A wire network of five cells at flux 1/4 per square

· 1 · · ·
1 1 1 · ·
1 2 3 · ·
3 3 3 4 5
· 3 3 4 ·

Equal digits mark the unit squares of one cell, and thin wires follow the cells' outlines. With f = 1/4 flux quanta per square, bound the lowest eigenvalue λ of (−i d/ds − a)², where a is the vector potential along a wire and junctions are Kirchhoff. In a superconductor, λ sets the Little–Parks shift of Tc.

Bounds are rounded outwards (lower ones down, upper ones up). Percentages come from the printed bounds.

From the picture's lower left corner, the junctions are at A(2, 3), B(3, 3), C(0, 2), D(1, 2), E(3, 2), F(4, 2), G(4, 1), H(3, 0). A ring of length P whose flux is δ from an integer costs at least (2πδ/P)². Share out each wire's kinetic energy among rings:

cells enclosed | wires | P | flux | level | share | share×level ≥
2 | AD AD′ | 4 | 1/4 | π²/64 | 1/4 | 0.0385
3 | AB AD BE CD CH EH | 12 | 3/2 | π²/144 | 1/4 | 0.0171
4 | EF EH FG GH | 6 | 1/2 | π²/36 | 1/4 | 0.0685
5 | FG FG′ | 4 | 1/4 | π²/64 | 1/4 | 0.0385
1, 2 | AB AD BC CD | 12 | 3/2 | π²/144 | 1/2 | 0.0342
1, 2, 3, 4 | BC BE CH EF FG GH | 18 | 7/2 | π²/324 | 1/2 | 0.0152
2, 3, 4, 5 | AB AD′ BE CD CH EF FG′ GH | 16 | 5/2 | π²/256 | 1/4 | 0.0096

No wire's shares may exceed 1 in all, and each wire collects share×level from every ring through it. The phase θ is for later.

wire | cells beside it | ℓ | θ = 2πf∫x dy | share used | cost per probability
AB | 1, 3 | 1 | 0 | 1 | 0.0171 + 0.0342 + 0.0096 = 0.0609
AD | 2, 3 | 2 | −π | 1 | 0.0385 + 0.0171 + 0.0342 = 0.0898
AD′ | 1, 2 | 2 | −π/2 | 1/2 | 0.0385 + 0.0096 = 0.0481
BC | 1 | 8 | 2π | 1 | 0.0342 + 0.0152 = 0.0494
BE | 3 | 1 | −3π/2 | 1 | 0.0171 + 0.0152 + 0.0096 = 0.0419
CD | 1, 3 | 1 | 0 | 1 | 0.0171 + 0.0342 + 0.0096 = 0.0609
CH | 3 | 5 | −π/2 | 1 | 0.0171 + 0.0152 + 0.0096 = 0.0419
EF | 4 | 1 | 0 | 1 | 0.0685 + 0.0152 + 0.0096 = 0.0933
EH | 3, 4 | 2 | −3π | 1/2 | 0.0171 + 0.0685 = 0.0856
FG | 4, 5 | 1 | −2π | 1 | 0.0685 + 0.0385 + 0.0152 = 0.1222
FG′ | 5 | 3 | −5π/2 | 1/2 | 0.0385 + 0.0096 = 0.0481
GH | 4 | 2 | −2π | 1 | 0.0685 + 0.0152 + 0.0096 = 0.0933

The cheapest wire bounds the whole, so λ ≥ 0.0419, set by BE and CH. From above, London's trial state has constant modulus. If its phase winds (1, 0, 2, 1, 0) times around the cells, its loop currents 2πj obey Kirchhoff's equations, with lengths as resistances and winding − flux as the source:

12j₁ − 2j₂ − 2j₃ = 1 − 5/4
−2j₁ + 4j₂ − 2j₃ = −1/4
−2j₁ − 2j₂ + 12j₃ − 2j₄ = 2 − 3/2
−2j₃ + 6j₄ − j₅ = 1 − 1/2
−j₄ + 4j₅ = −1/4

Thus j = (−21, −49, 43, 88, −38)/960, and Σj×(right side) = 37/384. Times 4π², over the total length 29, this gives λ ≤ 0.1312. The windings (1, 0, 2, 0, 0) give the next-lowest value, 0.1358.

Solving on each wire gives an exact count. The levels below k² number Σ⌊kℓ/π⌋ plus the negative pivots of the Hermitian matrix with diagonal Σ cot kℓ and off-diagonals −Σexp(iθ)/sin kℓ.

Here every kℓ is below π, so only the pivots count.

k | pivots, A to H | count
0.2639 | 7.13, 4.74, 3.07, 1.37, 5.04, 5.47, 3.36, 0.011 | 0
0.264 | 7.13, 4.74, 3.07, 1.37, 5.03, 5.47, 3.35, −0.0037 | 1

The count gives 0.069643 ≤ λ ≤ 0.069696. The rings reach 60% of that upper bound, and London's exceeds it by 88%.

The three methods at this and other fields:

flux f | rings' bound, best shares | λ | London's bound | windings
1/16 | 0.0187 | 0.0437 to 0.0438 | 0.0512 | (0, 0, 1, 0, 0)
1/8 | 0.0241 | 0.0429 to 0.0430 | 0.0459 | (1, 0, 1, 0, 0)
3/16 | 0.0134 | 0.0434 to 0.0435 | 0.0863 | (1, 0, 1, 0, 0)
1/4 | 0.0449 | 0.069643 to 0.069696 | 0.132 | (1, 0, 2, 1, 0)
3/8 | 0.0258 | 0.0709 to 0.0710 | 0.125 | (2, 0, 2, 1, 0)
1/2 | 0.0452 | 0.0625 to 0.0626 | 0.185 | (2, 1, 3, 1, 0)